Ground-state energy of a 6:1 mixture of point ions with Z = 1 and 13 in 3 dimensions

Classical point ions of the species P and Q, with charges Z = 1 and 13, fill space in the proportions 6:1. The pair energy is Z_i Z_j/r. A rigid background of charge density −1 neutralizes them, so a formula unit takes the volume 19. Bound E₀, the infimum of the energy per formula unit P₆Q over all periodic arrangements, with any cell.

Bounds are rounded outwards (lower ones down, upper ones up). Gaps and other differences come from the printed bounds.

Spread each charge over a ball of radius a. That can only lower the repulsions, and the smeared system's field energy is nonnegative. Undoing the self-energy and the change in the background's attraction leaves −3Z²/(5a) − 2πZa²/5 per particle (Onsager, Lieb and Narnhofer). With one radius for all, the best volume is ΣZ²/ΣZ = 175/19, so a = 1.300 and E₀ ≥ −121.12 (bounds use the unrounded a). It's better to let each cover just the background that it neutralizes, which gives −0.9Z²/a:
species | a | bound per particle | number
P | 0.62035 | −1.45080 | 6
Q | 1.4587 | −104.27439 | 1
The sum is E₀ ≥ −112.980.

Neutral crystals can coexist as thick slabs, and their energies add. The table gives Ewald energies per particle. It has the pure crystals and the best compounds tried (overall or for this composition), whose free parameters are tuned within a range.
formula | structure type | if unmixed | change | value, at most
P | bcc | – | – | −1.444230
Q | bcc | – | – | −103.802745
PQ | rock salt | −52.623488 | −0.16 | −52.782845
PQ | NiAs (c/a = 1.63) | −52.623488 | −0.16 | −52.782355
P₂Q | AlB₂ (c/a = 0.96) | −35.563735 | −0.015 | −35.579048
P₆Q | CaB₆ | −16.066875 | −0.053 | −16.119462
The lowest combination with the right composition is P₆Q, with E ≤ −112.8362. Here P₆Q is Pm-3m with a = 2.668, Q at (0, 0, 0), P at (0.204, 1/2, 1/2). This state is 0.1438 above the better smearing bound. Overlaps account (from unrounded values) for 3.2% (P–P), 4.2% (P–Q) and 19.7% (Q–Q), and field energy for the rest.

More generally, replace each pair energy by a smooth h_ij(r) that is no larger. If the matrix of Fourier transforms ĥ_ij(k) is positive semidefinite, the sum of h over all pairs and self-pairs is a sum of squares over k, so keeping k = 0 alone gives E₀ ≥ [Σ n_i n_j ∫(h_ij − v_ij)/19 − Σ n_i h_ii(0)]/2, where n = 6, 1 and v_ij is the true pair energy. A semidefinite program takes h_ij as a Gaussian-smoothed pair energy plus a polynomial in r² times a Gaussian, and interval arithmetic verifies it. Its dual is the relaxed optimum, a set of neighbour shells (uncertified, and counted only above 0.02 neighbours) that no crystal need have. The uniform balls aren't among these functions, which is why a low degree can do worse. The table has the nearest shell of each kind of pair. Gaps are relative to the size of the upper bound.
method | P around P | Q around P | Q around Q | lower bound | gap | seconds (per Gaussian width)
one radius | – | – | – | −121.12 | 7.3% | –
own radii | – | – | – | −112.980 | 0.13% | –
degree 3 | 17.9 at 1.21 | – | – | −113.594 | 0.67% | 0.6
degree 7 | 4.67 at 1.11 | 4.36 at 1.96 | 7.58 at 2.79 | −112.945 | 0.096% | 0.7
degree 15 | 5.18 at 1.13 | 3.98 at 1.94 | 7.06 at 2.76 | −112.8995 | 0.056% | 2.4
degree 25 | 5.42 at 1.13 | 3.88 at 1.94 | 7.14 at 2.75 | −112.8961 | 0.053% | 4.4
So −112.8961 ≤ E₀ ≤ −112.8362. For comparison, P₆Q has 1 P around P at 1.09, 4 Q around P at 1.96 and 6 Q around Q at 2.67.

Do the species mix? For one species with Z = 1 at density 1, the same method proves an energy ε of at least −1.448107 per particle. By scaling, a fully separated state, whatever its crystals, has E ≥ Σ n Z^(5/3) ε ≥ −112.7700, and the pure crystals above give E ≤ −112.4681. The combination above is lower, so mixing saves between 0.0662 and 0.428 per formula unit.